Lower bounds from spin-reflection positivity for a 12-site piece of the square lattice in the Hubbard model

The sites, with one orbital each, lie on a square grid:

 1   2   3   4       5
     6   7   8   9  10
            11  12

The 14 nearest-neighbour bonds are 1–2–3–4, 6–7–8–9–10, 11–12, 2–6, 3–7, 4–8, 5–10, 8–11 and 9–12. The Hamiltonian is H = −t Σ hᵢⱼ + U Σ nᵢ↑nᵢ↓, where hᵢⱼ = Σσ (c†ᵢσ cⱼσ + h.c.) hops along a bond. Here t = 1 and U = 3, so energies are in units of t.

E(M) is the lowest energy of this finite lattice model with 12 electrons and Sᶻ = M, that is, with total spin at least M. We certify these energies and the spin gap.

Bounds are rounded outwards (lower ones down, upper ones up), unless marked ≈. Differences and percentages come from the printed numbers, and errors marked < are rounded up.

Sites 1, 3, 6, 8, 10 and 12 form one sublattice, against six in the other, and we start from half the difference, M = 0. Exchange particles and holes for the down spins, with a sign on one sublattice. A state becomes a 924×924 matrix W, indexed by the occupations a of six up electrons and b of six down holes. H acts as L(W) = TW + WT + D∘W, where T is the spinless hopping, ∘ multiplies entries, and D(a, b) = 18 − 3a·b. The cross term is minus a Gram matrix.

Replacing a Hermitian W by |W| can't raise that term and changes no other, so some lowest state has W₀ ⪰ 0 (Lieb). If W ≻ 0 and L(W) ⪰ eW, then E(0) tr(W₀W) = tr(W₀L(W)) ≥ e tr(W₀W). This matrix form of Barta's bound needs only 924×924 factorizations for 853,776 amplitudes. The one-electron levels are ±2.687, ±2.022, ±1.235, ±0.925, ±0.558 and 0 (twice). W = 1 has L(W) = 2T, so the lowest six give e ≈ 2×(−7.427) = −14.854. The best determinant found gives −7.48487 and a converged Lanczos vector −8.45972. Errors below are measured from the latter, as shares of the correlation energy between the two, 0.97485.

The matrix exp(−βT) is a projected spin-density-wave state, and multiplying its entries by exp(−gD), a Gutzwiller factor, keeps it positive. With tr W² = 1 and δ = 10⁻⁷ added to the diagonal, the largest e and the Rayleigh quotient bracket E(0) (a dash is below −100):

β | g = 0 | g = 0.05 | g = 0.1 | g = 0.2 | g = 0.3
0.3 | [−10.5, −6.2] | [−10.9, −5.7] | [−11.3, −5.2] | [−12.0, −4.2] | [−12.6, −3.2]
0.5 | [−15.6, −7.47] | [−9.7, −7.2] | [−10.0, −6.9] | [−10.9, −5.9] | [−11.6, −4.8]
0.7 | [−56, −7.71] | [−15.3, −7.83] | [−9.28, −7.73] | [−10.1, −7.0] | [−11.0, −5.9]
1.5 | [–, −7.0] | [−49, −7.73] | [−20, −8.13] | [−10.2, −8.19] | [−10.3, −7.47]
3 | [–, −6.4] | [−64, −7.2] | [−32, −7.83] | [−19, −8.20] | [−14.8, −7.73]
10 | [–, −6.2] | [–, −7.1] | [−71, −7.69] | [−54, −8.11] | [−48, −7.70]

The best lower bound here, at β = 0.7 and g = 0.1, errs by 84%, and the best upper bound, at β = 3 and g = 0.2, by 27%. The latter state's own lower bound is worse than that of W = 1. Lanczos vectors grown from W = 1 needn't be positive, so δ is tuned for their lower bounds.

steps | least eigenvalue of W | δ | E(0) ≥ | error | E(0) ≤ | error
4 | −0.02 | 0.03 | −10.51 | 210% | −7.147 | 135%
8 | −0.006 | 0.03 | −9.84 | 142% | −8.244 | 22%
12 | −0.01 | 0.3 | −11.81 | 344% | −8.422 | 3.9%
16 | −0.004 | 0.1 | −11.68 | 330% | −8.4555 | 0.43%
24 | −10⁻⁵ | 3×10⁻⁴ | −8.92 | 47% | −8.45969 | 0.0031%
32 | −7×10⁻⁷ | 3×10⁻⁵ | −8.70 | 25% | −8.45972 | <0.002%

After 100 Lanczos steps, W's eigenvalues begin 0.567, 0.552, 0.209, 0.202 and 0.168. With δ = 10⁻⁹ it proves −8.45974 ≤ E(0) ≤ −8.45972, in 6.7 s. Other sectors go the same way.

M | size of W | free electrons | E(M) ≥ | E(M) ≤ | E(M) − E(M − 1)
0 | 924 | −14.854 | −8.4598 | −8.4597 | –
1 | 792 | −14.854 | −8.3335 | −8.3334 | [0.1262, 0.1264]
2 | 495 | −13.738 | −7.7437 | −7.7436 | [0.5897, 0.5899]
3 | 220 | −11.888 | −6.7511 | −6.7510 | [0.9925, 0.9927]
4 | 66 | −9.418 | −5.4335 | −5.4334 | [1.3175, 1.3177]
5 | 12 | −5.374 | −3.1295 | −3.1294 | [2.3039, 2.3041]
6 | 1 | 0.000 | 0.0000 | 0.0000 | [3.1294, 3.1295]

So the ground state is a singlet, and the lowest state of higher spin is 0.1262 to 0.1264 above it, against 0.000 for free electrons.